The one-dimensional exponential model of [Be–H]⁺

Four electrons on a continuous line repel by w(r) = exp(−r/2), in atomic units. Fixed nuclei of charges 4 and 1 at x = −1.5 and 1.5 attract each with v(x) = −4 exp(−|x + 1.5|/2) − exp(−|x − 1.5|/2). E is the lowest singlet, and E′ the lowest triplet. Nuclear repulsion is not included.

Bounds, including those on v and orbital energies, are rounded outwards (lower ones down, upper ones up). Gaps come from the printed numbers.

Cutting the line at ±13 with Neumann conditions can only lower E, and v ≥ −0.014 outside. With one, two, three or four electrons out there, their repulsion dropped and the rest bounded as below, the energy is at least −6.580 − 0.014 = −6.594, −5.489 − 2 × 0.014 = −5.517, −3.101 − 3 × 0.014 = −3.143 or −4 × 0.014 = −0.056. So a lower bound for |x| < 13 holds on the whole line, up to −6.594.

At the nuclei, v(−1.5) = −4 − exp(−1.5) = −4.223 and v(1.5) = −4 exp(−1.5) − 1 = −1.893. Inside the cuts, orbitals 1 to 4 have energies of at least −3.101, −1.950, −1.416, −0.944. Dropping w gives E ≥ −2 × 3.101 − 2 × 1.950 = −10.102.

A preliminary trial state gives E ≤ −7.2. Bazley's inequality w ≥ P[P(w + c)⁻¹P]⁻¹P − c holds for any projection P and shift c > 0. If P keeps the orbital products with energy under the cutoff −7.2 + 6c, all others stay at or above −7.2, and a finite matrix gives the bound. Projected singly, the pairs in the orbitals (1,1,2,2), even or odd under exchange, would trade means for harmonic means:
pair | number | ⟨w⟩ | 1/⟨1/(w + 0.1)⟩ − 0.1
(1,1) even | 1 | 0.725 | 0.680
(1,2) odd | 3 | 0.528 − 0.077 ≈ 0.451 | 0.400
(1,2) even | 1 | 0.528 + 0.077 ≈ 0.605 | 0.520
(2,2) even | 1 | 0.519 | 0.397
First order is about −10.102 + 0.725 + 3 × 0.451 + 0.605 + 0.519 ≈ −6.900. The cutoff −6.6 keeps 69 singlets and gives −7.237. The best trial state's main configurations in the first eight orbitals have these uncertified weights.
orbitals | energy | in that matrix's lowest state | in the best trial state
(1,1,2,2) | −2 × 3.101 − 2 × 1.950 = −10.102 | 0.6392 | 0.6337
(1,1,2,4) | −2 × 3.101 − 1.950 − 0.944 = −9.096 | 0.1915 | 0.1925
(1,1,2,3) | −2 × 3.101 − 1.950 − 1.416 = −9.568 | 0.1135 | 0.1147
(1,2,2,3) | −3.101 − 2 × 1.950 − 1.416 = −8.417 | 0.0172 | 0.0187
(1,1,3,3) | −2 × 3.101 − 2 × 1.416 = −9.034 | 0.0186 | 0.0182
(1,1,3,4) | −2 × 3.101 − 1.416 − 0.944 = −8.562 | 0.0045 | 0.0047
(1,1,4,4) | −2 × 3.101 − 2 × 0.944 = −8.090 | 0.0039 | 0.0039
all others | – | 0.0116 | 0.0136

Rayleigh–Ritz with walls at ±13 gives upper bounds, and gaps are relative to w's effect, 2.89.
c | cutoff | Neumann states | lower | upper | gap | time
0.1 | −6.6 | 69 | −7.237 | −7.208 | 1.0% | 90 ms
0.3 | −5.4 | 221 | −7.222 | −7.210 | 0.42% | 0.18 s
0.7 | −3 | 1377 | −7.2149 | −7.2115 | 0.12% | 2.4 s
So −7.2149 ≤ E ≤ −7.2115. Removing electrons in turn (the least spin is lowest, by Lieb–Mattis) leaves [Be–H]²⁺ in [−6.5781, −6.5762], costing 0.6334 to 0.6387, then [Be–H]³⁺ in [−5.48861, −5.48854], costing 1.08759 to 1.08956, then [Be–H]⁴⁺ in [−3.10015, −3.10013], costing 2.38839 to 2.38848.

The same method encloses the other state.
state | bound without w (inside the cuts) | main orbitals and weight | lower | upper | minus E
lowest triplet | −9.568 | (1,1,2,3), 74% | −7.0422 | −7.0364 | [0.1693, 0.1785]

Moving the two nuclei gives:
distance | nuclear repulsion | that plus E | E′ − E
2 | 4w(2) = 1.4715 | [−6.2343, −6.2280] | [0.2825, 0.3018]
2.5 | 4w(2.5) = 1.1460 | [−6.3063, −6.3004] | [0.2254, 0.2444]
3 | 4w(3) = 0.89252 | [−6.3224, −6.3189] | [0.1693, 0.1785]
3.5 | 4w(3.5) = 0.6951 | [−6.321, −6.309] | [0.106, 0.131]
4.5 | 4w(4.5) = 0.4216 | [−6.285, −6.272] | [0.030, 0.055]
So along this path the total has a local minimum between 2.5 and 4.5.